Weighted cluster bounds for the extended Hubbard model on a chain with triangles and four sites per cell at n = 3/4

Spin-½ electrons move on an infinite one-dimensional lattice with sites A, B, C and D in each cell. Each cell's bonds, with the far end's cell offset in brackets, are of four types:
  α: A–B
  β: A–C, C–A(1)
  γ: C–D
  δ: A–A(1)
Coordination numbers are 5 for A, 1 for B and D, and 3 for C.

  H = Σ_bonds [−t T_ij + V n_i n_j] + Σ_sites U d_i,

with T_ij = Σ_σ (c†_iσ c_jσ + h.c.), n_i = n_i↑ + n_i↓ and d_i = n_i↑ n_i↓. Here t = 1, V = −0.5 and U = 6. There are n = 3/4 electrons per site, or 3 per cell, and e is the ground-state energy per site. How well do clusters of 2 to 8 sites bound e from below?

Bounds are rounded outwards (lower ones down, upper ones up), and levels are rounded down unless marked “about”. Unless stated otherwise, gaps and percentages come from the printed numbers.

Single bonds. Sharing each site's terms equally among its bonds writes H − μ Σ n_i, with μ = −1, as a sum of two-site operators h.
  α, 1 per cell (1 = A, 2 = B): h = −T_12 − 0.5 n_1 n_2 + 1.2 d_1 + 6 d_2 + 0.2 n_1 + n_2. With N = 0 to 4 electrons the lowest levels are 0, 0.6 − 0.2√29 ≥ −0.4771, −0.4917, 4.4 − 0.2√221 ≥ 1.4267 and 7.6.
  β, 2 per cell (1 = A, 2 = C): h = −T_12 − 0.5 n_1 n_2 + 1.2 d_1 + 2 d_2 + 0.2 n_1 + (1/3) n_2. The levels are 0, 4/15 − (1/15)√226 ≥ −0.7356, −1.1987, 1.4 − (1/15)√274 ≥ 0.2964 and 34/15.
  γ, 1 per cell (1 = C, 2 = D): h = −T_12 − 0.5 n_1 n_2 + 2 d_1 + 6 d_2 + (1/3) n_1 + n_2. The levels are 0, 2/3 − (1/3)√10 ≥ −0.3875, −0.1283, 5 − (1/3)√58 ≥ 2.4614 and 26/3.
  δ, 1 per cell (1 = A, 2 = A): h = −T_12 − 0.5 n_1 n_2 + 1.2(d_1 + d_2) + 0.2(n_1 + n_2). The levels are 0, −0.8, 0.75 − 0.05√1889 ≥ −1.4232, −0.2 and 1.2.
A cell has ⟨Σ n_i⟩ = 3, so e ≥ [−0.4917 + 2 × (−1.1987) − 0.3875 − 1.4232 − 1 × 3]/4 ≥ −1.9250.

Upper bounds come from trial states. Uncorrelated sites, filled at random so as to minimize just the on-site terms, have energy −45/128. A Hartree–Fock state (local spins up to 0.45, a net spin of 0.12 per site) gives e ≤ −0.9460. Matrix-product states of bond dimension 16, 40 and 100 give e ≤ −1.0944, −1.1002 and −1.1009, the last with Sᶻ = 1/2 per cell. A gap is the distance from a lower bound to −1.1009, relative to the energy −45/128 + 1.1009 ≈ 0.7493 gained over the uncorrelated sites.

Anderson's clusters. Averaging a ground state over the lattice's symmetries keeps its energy and gives equivalent terms equal means. So if a cluster operator h has the same total coefficient, for each type of term, as one cell of H − μ Σ n_i, then 4e − 3μ = ⟨h⟩, which is at least the lowest level λ of h over all sectors of particle number and Sᶻ. Each bound has its own best μ, and a cluster's means refer to a mixture of the lowest states of h with the right density. Several clusters (I, II, …) may share h, and then their λ add. In equal sharing, each of them counts once for every symmetric copy that it has per cell. The table gives the lower bound on e when each total is shared equally, and when the shares are optimized. Sites are named by position, so B1 is site B of cell 1.
row | sites | shape | bonds | largest sector | equal weights | optimized | gap | seconds
(a) | A0 C0 A1; A0 B0 C0; A0 C0 D0 | triangle; path; path | 2β 1δ; 1α 1β; 1β 1γ | 9 | −1.5777 | −1.4711 | 49% | 0.2
(b) | A0 C0 D0; A0 B0 A1 | path; path | 1β 1γ; 1α 1δ | 9 | −1.6246 | −1.5987 | 66% | 0.1
(c) | A0 C0 D0 A1; A0 B0 C0 A1 | triangle, one dangling site; triangle, one dangling site | 2β 1γ 1δ; 1α 2β 1δ | 36 | −1.3799 | −1.2856 | 25% | 0.3
(d) | A0 C0 D0 A1; A0 B0 C0 D0 | triangle, one dangling site; path | 2β 1γ 1δ; 1α 1β 1γ | 36 | −1.4470 | −1.4034 | 40% | 0.3
(e) | A0 B0 C0 D0 A1 | triangle, two dangling sites | 1α 2β 1γ 1δ | 100 | −1.2835 | −1.2616 | 21% | 0.2
(f) | A0 B0 C0 D0 A1 B1 | triangle, three dangling sites | 2α 2β 1γ 1δ | 400 | −1.2402 | −1.2402 | 19% | 0.2
(g) | A0 C0 D0 A1 B1 C1 A2 | two triangles, two dangling sites | 1α 4β 1γ 2δ | 1225 | −1.2751 | −1.1505 | 6.6% | 4
(h) | A0 C0 D0 A1 B1 C1 D1 A2 | two triangles, three dangling sites | 1α 4β 2γ 2δ | 4900 | −1.2421 | −1.1372 | 4.8% | 9
With equal weights (g) and (h) each lose to some smaller cluster. Optimized, (g) with 7 sites beats every equal-weight row.

Number the sites as listed, from 1. Row (b) has bonds β 12, γ 23 in I and α 12, δ 13 in II. Its optimized weights, at μ = −0.11, round to
  h on I = −2 T_12 − T_23 + 2.16 d_1 + 6 d_2 + 6 d_3 − n_1 n_2 − 0.5 n_2 n_3 + 0.19 n_1 + 0.11 n_2 + 0.11 n_3.
  h on II = −T_12 − T_13 + 2.71 d_1 + 1.13 d_3 + 6 d_2 − 0.5 n_1 n_2 − 0.5 n_1 n_3 − 0.1 n_1 + 0.02 n_3 + 0.11 n_2.
With 0, 1, 2, … electrons the lowest levels are about 0.00, −2.09, −3.558, −3.562, −1.27, 3.32, 8.98 on I; 0.00, −1.43, −2.505, −2.506, −1.66, 0.57, 5.90 on II. The proved minima give e ≥ [−3.5617 − 2.5060 − 0.11 × 3]/4 ≥ −1.5995. A separate certificate, not shown, has less rounded coefficients, and its own minima over all particle numbers give −1.5987.

Row (d) has bonds β 12 24, γ 23, δ 14 in I and α 12, β 13, γ 34 in II. Its optimized weights, at μ = 0.16, round to
  h on I = −1.68(T_12 + T_24)/2 − 0.93 T_23 − T_14 + 4.41(d_1 + d_4)/2 + 5.6 d_2 + 5.4 d_3 − 0.27(n_1 n_2 + n_2 n_4)/2 − 0.46 n_2 n_3 − 0.5 n_1 n_4 − 1.25(n_1 + n_4)/2 − 0.73 n_2 − 0.15 n_3.
  h on II = −T_12 − 0.32 T_13 − 0.07 T_34 + 1.59 d_1 + 6 d_2 + 0.4 d_3 + 0.6 d_4 − 0.5 n_1 n_2 − 0.73 n_1 n_3 − 0.04 n_3 n_4 + 1.09 n_1 − 0.16 n_2 + 0.57 n_3 − 0.01 n_4.
The levels are about 0.00, −2.57, −4.68, −5.313, −5.21, −4.24, −2.80, 1.25, 6.23 on I; 0.00, −0.73, −0.784, −0.780, −0.777, −0.60, −0.08, 1.44, 6.49 on II. The proved minima give e ≥ [−5.3132 − 0.7840 + 0.16 × 3]/4 = −1.4043. A separate certificate with less rounded coefficients gives −1.4034.

Row (e) has bonds α 12, β 13 35, γ 34, δ 15. In its certificate, at μ = −0.26, h is the sum over rows of the coefficient times the average of the operators.
operators | equal share | mean at equal shares (uncertified) | optimized coefficient, rounded
T_ij on β bonds, total −2:
  T_13 | 1/2 | 0.72 | −1.17
  T_35 | 1/2 | 1.11 | −0.83
d_i on A, total 6:
  d_1 | 1/2 | 0.12 | 4.11
  d_5 | 1/2 | 0.05 | 1.89
n_i n_j on β bonds, total −1:
  n_1 n_3 | 1/2 | 0.59 | −0.47
  n_3 n_5 | 1/2 | 0.41 | −0.53
n_i on A, total 0.26:
  n_1 | 1/2 | 0.90 | 0.04
  n_5 | 1/2 | 0.71 | 0.22
The terms that leave no choice add −T_12 − T_34 − T_15 + 6 d_2 + 6 d_3 + 6 d_4 − 0.5 n_1 n_2 − 0.5 n_3 n_4 − 0.5 n_1 n_5 + 0.26 n_2 + 0.26 n_3 + 0.26 n_4.
The levels are about 0.00, −2.15, −3.91, −4.267, −4.266, −3.74, −2.51, 0.41, 4.78, 10.31, 16.08. The proved minimum gives e ≥ [−4.2668 − 0.26 × 3]/4 = −1.2617. A separate certificate with less rounded coefficients gives −1.2616. Equal weights let ⟨T_35⟩ exceed ⟨T_13⟩ by 0.39, and the optimum brings both to about 0.95.

Reweighting (e) gains 0.0219, or 12% of its gap at equal weights. By the unrounded bounds of separate runs, reweighting only T_ij gives 62% of that gain, only n_i n_j gives 54%, only n_i gives 40% and only d_i gives 37%. Reweighting all but T_ij gives 70%, all but n_i n_j gives over 99%, all but n_i gives over 99% and all but d_i gives 85%.

The gap 0.1607 of (e) splits among the terms of H by the difference of their uncertified means:
term | coefficient per site | mean in the bound | in the best trial state | part of the gap
T_ij on α bonds | −0.25 | 0.77794 | 0.81717 | −0.0098
T_ij on β bonds | −0.5 | 0.95262 | 0.73184 | 0.1104
T_ij on γ bonds | −0.25 | 0.77549 | 0.95486 | −0.0448
T_ij on δ bonds | −0.25 | 1.13861 | 0.59658 | 0.1355
d_i on A | 1.5 | 0.08161 | 0.08029 | −0.0020
d_i on B | 1.5 | 0.00650 | 0.00647 | −0.00005
d_i on C | 1.5 | 0.03844 | 0.04806 | 0.0144
d_i on D | 1.5 | 0.00484 | 0.01049 | 0.0085
n_i n_j on α bonds | −0.125 | 0.54298 | 0.51167 | 0.0039
n_i n_j on β bonds | −0.25 | 0.48318 | 0.62088 | −0.0344
n_i n_j on γ bonds | −0.125 | 0.42517 | 0.45064 | −0.0032
n_i n_j on δ bonds | −0.125 | 0.54012 | 0.68270 | −0.0178

Result: −1.1372 ≤ e ≤ −1.1009, a gap of 4.8%. The lower bound comes from row (h), by a separate certificate that is not shown. The best mean-field energy found, −0.9460, is too high by 0.1549 to 0.1912.